Weighted clusters for the transverse-field Ising ferromagnet on a three-coordinated hexagonal net, J = (−1, −1), h = 2

Spins 1/2 with Pauli matrices X, Y, Z sit on an infinite three-coordinated hexagonal net. Its 3D cell has six sites (A1 to A6), and A5(0,−1,1) is A5 shifted by (0,−1,1) cells. Each cell's nine bonds form two symmetry classes:
class 1, J₁ = −1: A1–A2, A3–A6, A4–A5 (making dimers)
class 2, J₂ = −1: A1–A3, A1–A5(0,−1,1), A2–A4(1,0,1), A2–A6(0,−1,0), A3–A4, A5–A6(−1,0,0) (making chains)
H = Σ J ZᵢZⱼ − h Σ Xᵢ counts each bond once, with h = 2. Bound the ground-state energy per site, e.

Bounds are rounded outwards (lower ones down, upper ones up). Unless stated otherwise, gaps and percentages come from the printed numbers.

Let z₁, z₂ be the means of ⟨ZZ⟩ over each class and x that of ⟨X⟩ over the sites. Then e = −0.5 z₁ − z₂ − 2x. A site's X term anticommutes with its half of its bonds, of norm 1.5. Their squares add, so e ≥ −√(2² + 1.5²) ≥ −2.5000.

Any state bounds e from above. These repeat a unit along the given cell vectors, perhaps with commuting or disjoint gates on top, so that interval arithmetic can evaluate them on the infinite lattice.
optimized unit | repeated by | e ≤
six unentangled spins | (1,0,0) (0,1,0) (0,0,1) | −2.1666
six spins with 9 commuting gates exp(−iθSᶻSᶻ), one a bond, in local axes | (1,0,0) (0,1,0) (0,0,1) | −2.2052
one 16-site and one 8-site cluster | (2,0,0) (0,2,0) (0,0,1) | −2.1904
one 16-site and one 8-site cluster joined by four 4-site, two 3-site and one 2-site gate | (2,0,0) (0,2,0) (0,0,1) | −2.2107

For Anderson's cluster bound, spread one cell's total couplings, −3 for z₁, −6 for z₂ and −12 for x, over the matching terms in a cluster, to make an operator W. Averaged over its symmetry copies, ⟨W⟩ = 6e in the ground state, so e ≥ λ/6 for its lowest eigenvalue λ. The weights can be tuned, and other terms added with weights that cancel over equivalent places, since neither changes that average. These are five of 33 clusters tried with tuned weights, each the best trade-off of bound and simplicity in its size range, except IV, picked as a weaker contrast:
I, a class-1 bond with its four neighbours: A1, A2, A3, A6(0,−1,0), A4(1,0,1), A5(0,−1,1)
II, A1 with its three neighbours and four further sites: A1, A2, A3, A5(0,−1,1), A6, A4(0,−1,1), A4, A6(−1,−1,1)
III, A1 with its three neighbours and six further sites: A1, A2, A3, A5(0,−1,1), A6, A4(0,−1,1), A6(0,−1,0), A4(1,0,1), A4, A6(−1,−1,1)
IV, a class-1 bond with its four neighbours and four further sites: A1, A2, A3, A6(0,−1,0), A4(1,0,1), A5(0,−1,1), A4, A3(1,0,1), A5(1,−1,0), A6(−1,−1,1)
V, A1 with its three neighbours and eight further sites: A1, A2, A3, A5(0,−1,1), A6, A4(0,−1,1), A6(0,−1,0), A4(1,0,1), A4, A6(−1,−1,1), A3(0,−1,0), A5(1,0,1)

The table has certified lower bounds on e, with the number of free weights in brackets. The gap is from a row's best bound to the best trial state's energy, relative to that energy's magnitude, 2.2107.
cluster | sites | bonds by class | equal weights | tuned weights | added pair terms | added three-site terms | gap | seconds
I | 6 | 1+4 | −2.3927 | −2.2705 (1) | none free | none free | 2.7% | 0.3
II | 8 | 3+4 | −2.3606 | −2.2552 (6) | −2.2478 (22) | −2.2475 (92) | 1.7% | 2
III | 10 | 3+6 | −2.3396 | −2.2453 (8) | −2.2373 (32) | −2.2373 (140) | 1.2% | 28
IV | 10 | 1+8 | −2.4330 | −2.2525 (3) | −2.2412 (8) | −2.2411 (22) | 1.4% | 1
V | 12 | 5+6 | −2.3522 | −2.2414 (10) | −2.2328 (54) | not run | 1.0% | 15
On V, tuned weights close 78% of the gap from −2.3522 and added pair terms 6.1%.

Number the sites of III from 1 to 10. Each row's terms share its weight evenly.
for | terms | equal weight | mean in a ground state of that W | tuned weight
z₁ | 1–2 | −1 | 0.552 | −1.9
z₁ | 3–5, 4–6 | −2 | 0.461 | −1.1
z₂ | 1–3, 1–4 | −2 | 0.552 | −3.8
z₂ | 2–7, 2–8 | −2 | 0.461 | −1.1
z₂ | 3–9, 4–10 | −2 | 0.461 | −1.1
x | 1 | −1.2 | 0.650 | −4.3
x | 2 | −1.2 | 0.699 | −2.1
x | 3, 4 | −2.4 | 0.699 | −4.1
x | 5, 6 | −2.4 | 0.878 | −0.5
x | 7, 8 | −2.4 | 0.878 | −0.5
x | 9, 10 | −2.4 | 0.878 | −0.5
Equal weights let x be 0.650 on site 1 but 0.878 on the equivalent site 9. Tuning gives these two terms the weights −4.3 and −0.25, and both means become 0.804 in a mixture of the tuned W's lowest states. With these rounded weights, interval Cholesky factorization proves W ≥ −13.4717, so e ≥ −2.2453.

That optimum still tells apart operators that the lattice makes equivalent. Added terms equalize the sets (a), (b) and (c) in turn, each the best of up to four tried, using eight of the 24 further free weights.
set | added terms | mean just before its turn | weight
(a) | Z₁Z₅, Z₁Z₆ | 0.315 | −0.3
(a) | Z₁Z₇, Z₁Z₈ | 0.315 | −0.22
(a) | Z₂Z₃, Z₂Z₄ | 0.336 | −0.38
(a) | Z₆Z₁₀, Z₅Z₉ | 0.445 | 0.9
(b) | Y₁Y₅, Y₁Y₆ | −0.031 | −0.09
(b) | Y₁Y₇, Y₁Y₈ | −0.036 | 0.11
(b) | Y₂Y₃, Y₂Y₄ | −0.033 | −0.32
(b) | Y₆Y₁₀, Y₅Y₉ | 0.007 | 0.3
(c) | Y₁Y₃, Y₁Y₄ | −0.173 | −0.05
(c) | Y₂Y₇, Y₂Y₈ | −0.141 | 0.41
(c) | Y₃Y₉, Y₄Y₁₀ | −0.178 | −0.36
The eleven earlier weights are now −1.5, −1.5, −3.87, −0.07, −2.06, −4.45, −1.31, −5.56, −0.26, −0.03, −0.39. With this rounding, W ≥ −13.4267, so e ≥ −2.2378, a gain of 0.0075. With unrounded weights, the three steps bring 64%, 16% and 20% of the gain. The table's −2.2373 comes from a separate certificate, with all 32 free weights tuned to seven decimals.

The best lower bound is the table's entry for V with added pair terms, whose certificate isn't printed. So −2.2328 ≤ e ≤ −2.2107, which is 0.0441 to 0.0662 below the unentangled state's −2.1666. Quantum Monte Carlo on 1296 sites at temperature 1/10 gives an uncertified −2.2126 ± 0.0005, 91% of the way from the lower bound to the upper.
uncertified mean | optimum of cluster V | best trial state | difference × coefficient in e
z₁ | 0.4184 | 0.4574 | −0.0195
z₂ | 0.4212 | 0.4565 | −0.0353
x | 0.8011 | 0.7628 | 0.0766
The last column adds up to 0.0218, which differs from cluster V's gap of 0.0221 owing to rounding.

Retuning cluster III, without added terms, at other values of h gives these bounds, beside its uncertified means:
h | e ≥ | z₁ | z₂ | x
0.5 | −1.5419 | 0.97 | 0.97 | 0.17
1 | −1.6701 | 0.88 | 0.88 | 0.35
1.5 | −1.8968 | 0.69 | 0.69 | 0.57
2.5 | −2.6772 | 0.28 | 0.28 | 0.91
3 | −3.1407 | 0.21 | 0.21 | 0.94
4 | −4.1011 | 0.14 | 0.14 | 0.97
Used as a trial state at another h, the original ground state has energy e + (−x)(h − 2), which can't be below that row's bound. Since e ≤ −2.2107, h = 3 gives x ≤ (−3.1407 + 2.2107)/(−1) ≤ 0.930 and h = 1.5 gives x ≥ (−1.8968 + 2.2107)/0.5 ≥ 0.627.